Two-sided bounds on the ionization energies of OCSe

OCSe is linear, in the order O–C–Se along z. It has O–C = 1.16 Å and C–Se = 1.72 Å. Ĥ is the Coulomb Hamiltonian of 10 electrons (38 more are frozen) in 9 orbitals: 4π⁴ 12σ² 5π⁴ of Hartree–Fock (RHF) in cc-pVDZ, and the 4 virtual combinations closest to the STO-3G space. Its rounded integrals define a finite-basis problem, not the continuum one. Energies are in eV, with totals counted from E(RHF) = −2512.562 Eh. The Fock levels are 4π −17.86 (64% on O), 12σ −16.62 (69% on Se), 5π −10.46 (83% on Se), 6π 5.08 (62% on C), 13σ 7.94 (58% on Se) and 14σ 25.68 (56% on C). Percentages are uncertified weights of orbitals on atoms and, below, of vectors in excitations i → a of the RHF determinant (only the largest are listed).

ψ is the lowest of 1386 ¹A₁ states (in C₂v). Bound the vertical ionization energies I₁ ≤ I₂ ≤ …, counted within each symmetry, to ²B₂ and ²A₁ states of OCSe⁺ in the same orbitals, with trial spaces of up to n + 1 holes and n particles (1h, 2h1p, …) and sharp floors under higher levels. Bounds are rounded outwards. Widths are taken from the printed bounds; other table entries, intermediate steps and diagnostics use unrounded values.

As exceptions, the intervals for I + ε and comparisons between bounds come from the printed numbers. In the tables, the Ritz value θ₁ is an upper bound, and so is rounded up.

A converged Temple bound fixes ψ's energy at −2.6557. Counted from there, Ritz values θ_j are upper bounds on I_j. Let W be the Gram matrix of their residuals, with W₁₁ = σ₁². Let β_m be level m + 1, rounded down after an untimed diagonalization and proved by a Cholesky factorization, so that I_(m+1) ≥ β_m. If θ_m < β_m, the eigenvalues of the m×m matrix θ_j δ_jk − W_jk/√((β_m − θ_j)(β_m − θ_k)) are lower bounds on I₁ to I_m (Lehmann; Temple for m = 1).

²B₂ has 2212 states, beginning with 90% 5π hole, 66% 4π hole, 75% 5π² → 6π and 72% 5π² → 6π, and β₁ = 14.99, β₂ = 17.42 and β₃ = 17.95. The bare 5π hole has θ = 10.457 + 2.656, and 13% of its variance is from 2h1p terms; its largest part is 47% 4π² 5π → 6π². At 3h2p, θ₁ = 10.308, θ₂ = 15.343, W₁₁ = 11.93, W₂₂ = 14.89 and |W₁₂| = 0.7039. Temple gives I₁ ≥ 10.308 − 11.93/(14.99 − 10.308) ≈ 7.7. For m = 2 the diagonal is 10.308 − 11.93/7.112 = 8.63 and 15.343 − 14.89/2.077 = 8.17, and the coupling 0.7039/√(7.112×2.077) = 0.183, so I₁ ≥ 8.10 and I₂ ≥ 8.69.
space | size | ms | θ₁ | σ₁ | I₁ ≥ (m = 1) | I₁ ≥ (m = 2) | I₁ ≥ (m = 3) | I₂ without β₁
1h | 2 | 11 | 13.12 | 10.3 | −43.00 | – | – | ≤ 20.52
2h1p | 27 | 14 | 12.47 | 9.67 | −24.53 | −101 | – | [−5.92, 16.83]
3h2p | 203 | 17 | 10.31 | 3.45 | 7.76 | 8.10 | – | [8.69, 15.35]
4h3p | 728 | 65 | 10.20 | 2.27 | 9.11 | 9.47 | 0.90 | [12.54, 15.10]
5h4p | 1484 | 460 | 10.123 | 0.594 | 10.049 | 10.073 | 10.077 | [14.909, 14.999]
6h5p | 2009 | 1600 | 10.1190 | 0.167 | 10.1131 | 10.1150 | 10.1153 | [14.979, 14.996]
At 5h4p, m = 3 is 1.6 times as tight as Temple. At 4h3p, m = 3 is 8.5 times looser than Temple.

²A₁ has 2212 states, beginning with 90% 12σ hole, 89% 5π² → 13σ, 88% 5π² → 13σ and 74% 12σ 5π → 6π, and β₁ = 19.00, β₂ = 19.90 and β₃ = 23.33. The bare 12σ hole has θ = 16.619 + 2.656, and 6.7% of its variance is from 2h1p terms; its largest part is 57% 4π² 12σ → 6π². At 3h2p, Temple gives I₁ ≥ 16.771 − 3.359²/(19.00 − 16.771) ≈ 11.70.
space | size | ms | θ₁ | σ₁ | I₁ ≥ (m = 1) | I₁ ≥ (m = 2) | I₁ ≥ (m = 3)
1h | 1 | 4 | 19.28 | 9.28 | – | – | –
2h1p | 27 | 13 | 18.93 | 9.27 | −1169 | – | −128
3h2p | 201 | 15 | 16.78 | 3.36 | 11.70 | – | −12.62
4h3p | 731 | 61 | 16.62 | 1.90 | 15.10 | 5.29 | 16.04
5h4p | 1481 | 420 | 16.559 | 0.392 | 16.495 | 16.468 | 16.536
6h5p | 2011 | 1300 | 16.5571 | 0.0874 | 16.5539 | 16.5547 | 16.5559
At 5h4p, m = 3 is 2.8 times as tight as Temple. At 4h3p, m = 2 is 7.5 times looser than Temple.

The best bounds, including those from β, compare with Koopmans' theorem (ε is the Fock level, as rounded) as follows, for the distinct tabulated levels enclosed to within 2 eV:
state | largest part | I | width/I | Koopmans' −ε | I + ε
1 ²B₂ | 90% 5π hole | [10.1153, 10.1190] | 0.037% | 10.46 | [−0.3447, −0.3410]
2 ²B₂ | 66% 4π hole | [14.99, 14.996] | 0.040% | 17.86 | [−2.870, −2.864]
1 ²A₁ | 90% 12σ hole | [16.5559, 16.5571] | 0.0072% | 16.62 | [−0.0641, −0.0629]

So 2 ²B₂ lies at least 1.5599 eV below 1 ²A₁, against Koopmans' order.